Ground-state bootstrap of a circuit of four Josephson junctions on three islands

Superconducting islands 1, 2 and 3 and the ground, 0, are joined by the junctions 1–0, 1–2, 1–3 and 3–0. A junction of the default area, 1, has capacitance C and Josephson energy 2, in units of e²/2C. A further capacitance C joins each of 1–2 and 2–3. H = 4nᵀc⁻¹n + V, where c is the capacitance matrix in units of C, nⱼ = −i ∂/∂φⱼ counts Cooper pairs, with no cut-off, and
  V = −2 cos φ₁ − 2 cos φ₃ − 2 cos(φ₁ − φ₃) − 2 cos(φ₁ − φ₂).
Bound the ground energy E₀ on both sides.

Bounds, including derived ones, are rounded outwards (lower ones down, upper ones up). Gaps and growth factors come from the printed numbers.

Here c = [4, −2, −1; −2, 3, −1; −1, −1, 3], so the charging energy is (32n₁² + 56n₁n₂ + 40n₁n₃ + 44n₂² + 48n₂n₃ + 32n₃²)/13. The ground state is invariant under (φ₁, φ₂, φ₃) → (−φ₁, −φ₂, −φ₃). For an angle θ, write i[H, θ] = 2κm with [θ, m] = i, and V′ = i[m, V]. The stationarity of m sin tθ is the recursion 2κt⟨m cos tθ m⟩ = ⟨V′ sin tθ⟩ − ½κt³⟨cos tθ⟩. For instance, at t = 1:
  θ = φ₁: κ = 32/13, m = n₁ + 0.875n₂ + 0.625n₃, V′ = 2 sin φ₁ + 1.25 sin φ₃ + 0.75 sin(φ₁ − φ₃) + 0.25 sin(φ₁ − φ₂)
    ⟨m cos θ m⟩ = (104 − 128⟨cos φ₁⟩ + 13⟨cos φ₂⟩ + 39⟨cos φ₃⟩ − 104⟨cos 2φ₁⟩ − 65⟨cos(φ₁ + φ₃)⟩ + 65⟨cos(φ₁ − φ₃)⟩ − 39⟨cos(2φ₁ − φ₃)⟩ − 13⟨cos(2φ₁ − φ₂)⟩)/512
  θ = φ₁ − φ₃: κ = 24/13, m = (3n₁ + n₂ − 3n₃)/6, V′ = (3 sin φ₁ − 3 sin φ₃ + 6 sin(φ₁ − φ₃) + 2 sin(φ₁ − φ₂))/3
    ⟨m cos θ m⟩ = (78 + 39⟨cos φ₁⟩ + 39⟨cos φ₃⟩ − 72⟨cos(φ₁ − φ₃)⟩ + 26⟨cos(φ₂ − φ₃)⟩ − 39⟨cos(2φ₁ − φ₃)⟩ − 39⟨cos(φ₁ − 2φ₃)⟩ − 78⟨cos(2φ₁ − 2φ₃)⟩ − 26⟨cos(2φ₁ − φ₂ − φ₃)⟩)/288

For a real periodic F, H is the local energy ε = (H exp F)/exp F plus a positive form in the operators ∂ⱼ − ∂ⱼF. Take
  F = 0.4 cos φ₁ + 0.4 cos φ₃ + 0.5 cos(φ₁ − φ₃) + 0.6 cos(φ₁ − φ₂)
  ∂₁F = −0.4 sin φ₁ − 0.5 sin(φ₁ − φ₃) − 0.6 sin(φ₁ − φ₂)
  ∂₂F = 0.6 sin(φ₁ − φ₂)
  ∂₃F = −0.4 sin φ₃ + 0.5 sin(φ₁ − φ₃)
  ε = (−293 − 390 cos φ₁ − 24 cos φ₂ − 390 cos φ₃ + 64 cos 2φ₁ + 80 cos(φ₁ + φ₃) − 430 cos(φ₁ − φ₃) − 350 cos(φ₁ − φ₂) − 60 cos(φ₂ − φ₃) + 64 cos 2φ₃ + 60 cos(2φ₁ − φ₃) + 24 cos(2φ₁ − φ₂) + 60 cos(φ₁ − 2φ₃) − 24 cos(φ₁ − φ₂ + φ₃) + 24 cos(φ₁ − φ₂ − φ₃) + 75 cos(2φ₁ − 2φ₃) + 60 cos(2φ₁ − φ₂ − φ₃) + 90 cos(2φ₁ − 2φ₂))/325
A sum of squares proves ε ≥ −4.43, so E₀ ≥ −4.43.

At level L, an operator O combines products of up to L of V's exponentials, and of up to L − 1 with one nⱼ. Every state has ⟨O†O⟩ ≥ 0, and the ground state is stationary and has ⟨O†[H, O]⟩ ≥ 0 too. The least and greatest ⟨H⟩ that they allow bound E₀, by exactly checked semidefinite duals. The gap is from the lower bound to the best trial energy, relative to the energy gained from V, −E₀ ≈ 3.57.

L | operators | lower, from ⟨O†O⟩ alone | lower | upper | gap | seconds
1 | 12 | −4.13 | −3.99 | none | 0.12 | 0.08
2 | 62 | −3.628 | −3.581 | −2.21 | 0.0036 | 6

Trial states give E₀ ≤ −2.37 (a product state) and E₀ ≤ −3.568 (all |nⱼ| ≤ 9). With constraints left out at level 2:

restriction | lower | distance from the best trial energy grows by
only multiples of one term's angle | −3.588 | ×1.5
⟨O†[H, O]⟩ ≥ 0 only at level 1, stationarity kept | −3.626 | ×4.5
no product of two exponentials | −3.655 | ×6.7
no new operator uses φ₁ − φ₃ | −3.610 | ×3.2
no new operator uses φ₁ − φ₂ | −3.69 | ×9.4

The constraints bound other means too. The last two columns are uncertified.

mean of | certified at level 2, with ⟨H⟩ ≤ the trial energy | an optimum of ⟨O†O⟩ ≥ 0 at level 1 | product state
cos φ₁ | [0.661, 0.688] | 0.69 | 0.72
cos(φ₁ − φ₂) | [0.659, 0.705] | 0.70 | 0.26
cos(φ₁ − φ₃) | [0.707, 0.728] | 0.72 | 0.49
cos φ₃ | [0.661, 0.688] | 0.69 | 0.68
n₁² | [0.668, 0.729] | 0.52 | 0.37
n₁n₂ | [−0.297, −0.243] | −0.20 | 0 within 10⁻⁴
n₃² | [0.466, 0.511] | 0.37 | 0.32

O = 0.1 sin φ₁ − 0.1 sin φ₃ + 0.4 sin(φ₁ − φ₃) − sin(φ₁ − φ₂) has zero mean, ⟨O[H, O]⟩ ≤ 0.945 and ⟨O²⟩ ≥ 0.398, so E₁ − E₀ ≤ 2.375 (diagonalization gives 1.914). With a flux phase of π on junction 1–3 instead, level 2 and a trial state put E₀ in [−2.1240, −2.1190], higher by at least 1.44. Second-order perturbation theory gives −4.008, which is provably too low. The harmonic approximation min V + ½Σω, with min V ≈ −8 and ω ≈ 2.17, 3.54, 4, gives −3.145, which is provably too high.